The order of the low levels of H₆⁴⁺ (pentagonal pyramid, R = 1.25 bohr)

Two electrons move in the continuum around fixed nuclei: H(1) is the apex of a pentagonal pyramid with every edge R, and H(2), H(3), H(4), H(5) and H(6) go round its base, where R = 1.25. In atomic units Ĥ = h₁ + h₂ + 1/r₁₂, with h = −∇²/2 − 1/r_H(1) − 1/r_H(2) − 1/r_H(3) − 1/r_H(4) − 1/r_H(5) − 1/r_H(6). Energies omit the nuclear repulsion, 10·1/1.25 + 5·1/2.023 ≈ 10.472. The point group is C5v, with H(1) at (0, 0, 0.55) and H(2) at (1.06, 0, −0.11) and the others placed by symmetry. Levels are numbered 1¹A₁, 2¹A₁, … in each sector. How much of their order can be proved?

Bounds are rounded outwards (lower ones down, upper ones up). Gaps come from the printed numbers.

The states of h below −0.84 are counted by the eigenvalues above 1 of its Birman–Schwinger kernel. Expanding that in 1710 Sturmians, with a bound on the rest, shows that eigenvalue number 30 is at most 0.957, so there are only 29: 9×a₁ + 6×e₁ + 4×e₂. Gaussian orbitals |i⟩ approximate those, and 3×a₁ + 2×e₂ + 2×e₁ more allow for correlation. Bounds on their residuals prove h ≥ Σ eᵢ|i⟩⟨i| − 0.84(1 − P), where P projects on all 40. These are the main ones used below, with their radius about the centre of charge, their mean inverse distance from each kind of centre (which shows where they sit) and their e:

orbital | √⟨r²⟩ | ⟨1/r_H(1)⟩ | ⟨1/r_H(2)⟩ | e
1a₁ | 1.03 | 1.27 | 0.90 | −4.568
1e₁ | 1.39 | 0.79 | 0.85 | −3.303
2a₁ | 1.48 | 1.05 | 0.67 | −2.797
3a₁ | 2.11 | 0.71 | 0.57 | −2.172
1e₂ | 1.9 | 0.60 | 0.70 | −2.117
4a₁ | 2.2 | 0.57 | 0.52 | −1.781
2e₁ | 2.2 | 0.56 | 0.52 | −1.767
3e₁ | 2.9 | 0.44 | 0.44 | −1.580
5a₁ | 3.1 | 0.51 | 0.39 | −1.455

Without repulsion a configuration has its bare energy, the sum of its e. A state with an electron outside P is only known to lie above −4.568 − 0.84 = −5.408, a ceiling on every bound from these orbitals. Bazley's projection restores part of the repulsion: by Cauchy–Schwarz, 1/r₁₂ is at least the operator that is (Q r₁₂ Q)⁻¹ on a set Q of configurations and 0 elsewhere, so that replacement lowers every level. Here Q holds all 1600 products, and the true Ĥ in the same space gives upper bounds (61 s). Each gap is relative to the level's distance below the one-electron ion at −4.566.

level | leading configuration (uncertified) | its bare energy | lower | upper | gap
1¹A₁ | (1a₁)² 97% | −4.568 − 4.568 = −9.136 | −8.274 | −8.240 | 0.93%
1³E₁ | 1a₁ 1e₁ 99% | −4.568 − 3.303 = −7.871 | −7.278 | −7.268 | 0.37%
1¹E₁ | 1a₁ 1e₁ 96% | −4.568 − 3.303 = −7.871 | −7.040 | −6.996 | 1.8%
1³A₁ | 1a₁ 2a₁ 98% | −4.568 − 2.797 = −7.365 | −6.769 | −6.756 | 0.59%
2¹A₁ | 1a₁ 2a₁ 94% | −4.568 − 2.797 = −7.365 | −6.609 | −6.571 | 1.9%
2³A₁ | 1a₁ 3a₁ 97% | −4.568 − 2.172 = −6.740 | −6.246 | −6.237 | 0.54%
1¹E₂ | 1a₁ 1e₂ 66% | −4.568 − 2.117 = −6.685 | −6.195 | −6.186 | 0.56%
3¹A₁ | 1a₁ 3a₁ 90% | −4.568 − 2.172 = −6.740 | −6.166 | −6.136 | 1.9%
1³E₂ | 1a₁ 1e₂ 97% | −4.568 − 2.117 = −6.685 | −6.143 | −6.127 | 1.0%
1³A₂ | (1e₁)² 99% | −3.303 − 3.303 = −6.606 | −6.020 | −6.009 | 0.76%
4¹A₁ | 1a₁ 4a₁ 52% | −4.568 − 1.781 = −6.349 | −5.937 | −5.918 | 1.4%
3³A₁ | 1a₁ 4a₁ 95% | −4.568 − 1.781 = −6.349 | −5.882 | −5.864 | 1.4%
2¹E₂ | (1e₁)² 63% | −3.303 − 3.303 = −6.606 | −5.875 | −5.827 | 3.8%
2¹E₁ | 1a₁ 2e₁ 89% | −4.568 − 1.767 = −6.335 | −5.870 | −5.853 | 1.3%
2³E₁ | 1a₁ 2e₁ 96% | −4.568 − 1.767 = −6.335 | −5.866 | −5.849 | 1.3%
5¹A₁ | (1e₁)² 48% | −3.303 − 3.303 = −6.606 | −5.812 | −5.762 | 4.2%
3³E₁ | 1a₁ 3e₁ 96% | −4.568 − 1.580 = −6.148 | −5.767 | −5.758 | 0.76%
3¹E₁ | 1a₁ 3e₁ 92% | −4.568 − 1.580 = −6.148 | −5.742 | −5.725 | 1.5%
4³A₁ | 1a₁ 5a₁ 94% | −4.568 − 1.455 = −6.023 | −5.654 | −5.643 | 1.0%

The same calculation puts every other level at −5.627 or above, so exactly 5·1 + 5·2 + 5·3 + 4·6 = 54 states lie lower, counting each level's spin and spatial degeneracy. The proved order is 1¹A₁ < 1³E₁ < 1¹E₁ < 1³A₁ < 2¹A₁ < 2³A₁ < 1¹E₂ < {3¹A₁, 1³E₂} < 1³A₂ < 4¹A₁ < {3³A₁, 2¹E₂, 2¹E₁, 2³E₁} < {5¹A₁, 3³E₁} < 3¹E₁ < 4³A₁, with overlapping enclosures in braces. Repulsion puts 4¹A₁ below 2¹E₂, although 1a₁ 4a₁ starts 0.257 above (1e₁)².

Separate Temple–Lehmann bounds with correlated Gaussians narrow 1¹A₁ to [−8.2433795, −8.2432861], 1³E₁ to [−7.269239, −7.268773] and 1¹E₁ to [−7.002135, −7.001416].

Where one configuration makes up at least half of both a triplet and a singlet of the same symmetry, the best of these enclosures test Hund's rule. The means are those of the pure configuration in each spin:

configuration | levels | ⟨r₁₂⟩ | ⟨1/r₁₂⟩ | singlet − triplet | lower level
1a₁ 1e₁ | 1³E₁, 1¹E₁ | 1.84, 1.36 | 0.619, 0.950 | [0.266638, 0.267823] | triplet
1a₁ 2a₁ | 1³A₁, 2¹A₁ | 1.83, 1.50 | 0.629, 0.878 | [0.147, 0.198] | triplet
1a₁ 3a₁ | 2³A₁, 3¹A₁ | 2.20, 2.11 | 0.529, 0.678 | [0.071, 0.110] | triplet
1a₁ 1e₂ | 1³E₂, 1¹E₂ | 2.00, 1.95 | 0.580, 0.667 | [−0.068, −0.043] | singlet
1a₁ 4a₁ | 3³A₁, 4¹A₁ | 2.30, 2.28 | 0.506, 0.548 | [−0.073, −0.036] | singlet
1a₁ 2e₁ | 2³E₁, 2¹E₁ | 2.27, 2.25 | 0.512, 0.554 | [−0.021, 0.013] | undecided
1a₁ 3e₁ | 3³E₁, 3¹E₁ | 2.90, 2.88 | 0.409, 0.457 | [0.016, 0.042] | triplet